A strict-correlation bound on the ground state of three electrons hopping on 8 sites of a diamond lattice

A finite lattice model has three spin-polarized electrons, at most one per site. With coordinates in units of 1/√3, the sites are A (2,0,0), B (3,1,1), C (1,3,1), D (4,0,2), E (2,2,2), F (0,4,2), G (1,1,3), H (3,3,3). The Coulomb pair energy 60/r is rounded to w = 60, 37, 31, 24, 21, 18 at squared distances r² = 1, 8/3, 11/3, 19/3, 8, 32/3. A trap 18r² around E gives the rounded site energies v = A 48, B 18, C 18, D 48, E 0, F 48, G 18, H 18. With n_i counting the particles on site i, the Hamiltonian is Ĥ = T + Σ v_i n_i + W, where W is the total repulsion and T hops with amplitude −t = −3 along the bonds AB, BD, BE, CE, CF, EG, EH. E₀ is its lowest eigenvalue.

Bounds are rounded outwards (lower ones down, upper ones up). Gaps come from the printed numbers.

The pair energies are
   B  C  D  E  F  G  H
A 60 31 37 37 21 31 24
B    37 60 60 24 37 37
C       24 60 60 37 37
D          37 18 31 31
E             37 60 60
F                31 31
G                   37

Upper bounds. Without hopping, a best configuration (list of occupied sites) is BCG, with repulsion 37 + 37 + 37 = 111 and site energy 54, so E₀ ≤ 165. A trial vector from diagonalizing 56 states gives E₀ ≤ 161.63, with ⟨n⟩ = A 0.04, B 0.89, C 0.92, D 0.05, E 0.05, F 0.06, G 0.28, H 0.71. Gaps are relative to the 3.37 that hopping gains.

Lower bounds. For any potential u, Ĥ = (T + Σ (v_i + u_i) n_i) + (W − Σ u_i n_i). The first part describes free fermions, and is at least the sum of its lowest filled levels, which are rounded down here. The second is classical, and is at least its minimum over the 56 configurations.
1. Take u = 0. The filled levels sum to −1.83 + 17.50 + 17.80 = 33.47. The classical minimum is 76, at ADF (tied with AFH). So E₀ ≥ 109.47 (gap 1548%).
2. Take u = −v, which leaves bare hopping. The filled levels sum to −6.67 − 3.72 − 2.18 = −12.57. The classical minimum is 111 + 54 = 165, at BCG (tied with BCH, BGH and CGH). So E₀ ≥ 152.43 (gap 273%).
3. Take the mean field of the trial occupations, Σ_{j≠i} w_ij ⟨n_j⟩, rounded and shifted: u = (34, 2, 0, 32, 95, 32, 22, 6). The filled levels sum to 17.72 + 19.59 + 23.87 = 61.18. The classical minimum is 92 − 159 = −67, at DEF. So E₀ ≥ −5.82 (gap 4969%).
4. Maximize over u, which is Kohn–Sham theory with the strictly correlated functional, and round: u = (5, 25, 25, 2, 54, 0, 25, 25). The filled levels sum to 39.65 + 41.40 + 42.35 = 123.40. The classical minimum is 95 − 59 = 36, at AEF (tied with BCG, BCH, BGH, CGH and DEF). So E₀ ≥ 159.40 (gap 66%).

Before u is rounded, mixtures of the free ground states and of the classical minima share one density, A 0.05, B 0.82, C 0.82, D 0.10, E 0.15, F 0.15, G 0.45, H 0.45 (uncertified; rounding makes them total 2.99). The determinant of the filled levels is itself a trial state, with energy at most 163.2. The gap of 2.23 has two sources: the trial vector lies 0.93 above step 4's sum of levels and 1.30 above its classical minimum. Eight of the vector's likeliest configurations are
configuration | repulsion W | Σu | W − Σu above its minimum | probability
BCH | 37 + 37 + 37 = 111 | 75 | 0 | 0.576
BCG | 37 + 37 + 37 = 111 | 75 | 0 | 0.228
BFH | 24 + 37 + 31 = 92 | 50 | 6 | 0.037
CDH | 24 + 37 + 31 = 92 | 52 | 4 | 0.033
ACH | 31 + 24 + 37 = 92 | 55 | 1 | 0.033
BCE | 37 + 60 + 60 = 157 | 104 | 17 | 0.018
BFG | 24 + 37 + 31 = 92 | 50 | 6 | 0.015
CDG | 24 + 37 + 31 = 92 | 52 | 4 | 0.014

Changing the hopping, with u optimized anew and each gap relative to that hopping's gain:
t | E₀ ≥, with u = 0 | E₀ ≥, best u | E₀ ≤ | gap
1 | 111.7 | 164.228 | 164.601 | 93%
3 | 109.4 | 159.40 | 161.63 | 66%
10 | 91.8 | 133.37 | 139.29 | 23%
30 | 18.0 | 50.92 | 58.52 | 7.1%
100 | −270.1 | −241.72 | −233.46 | 2.1%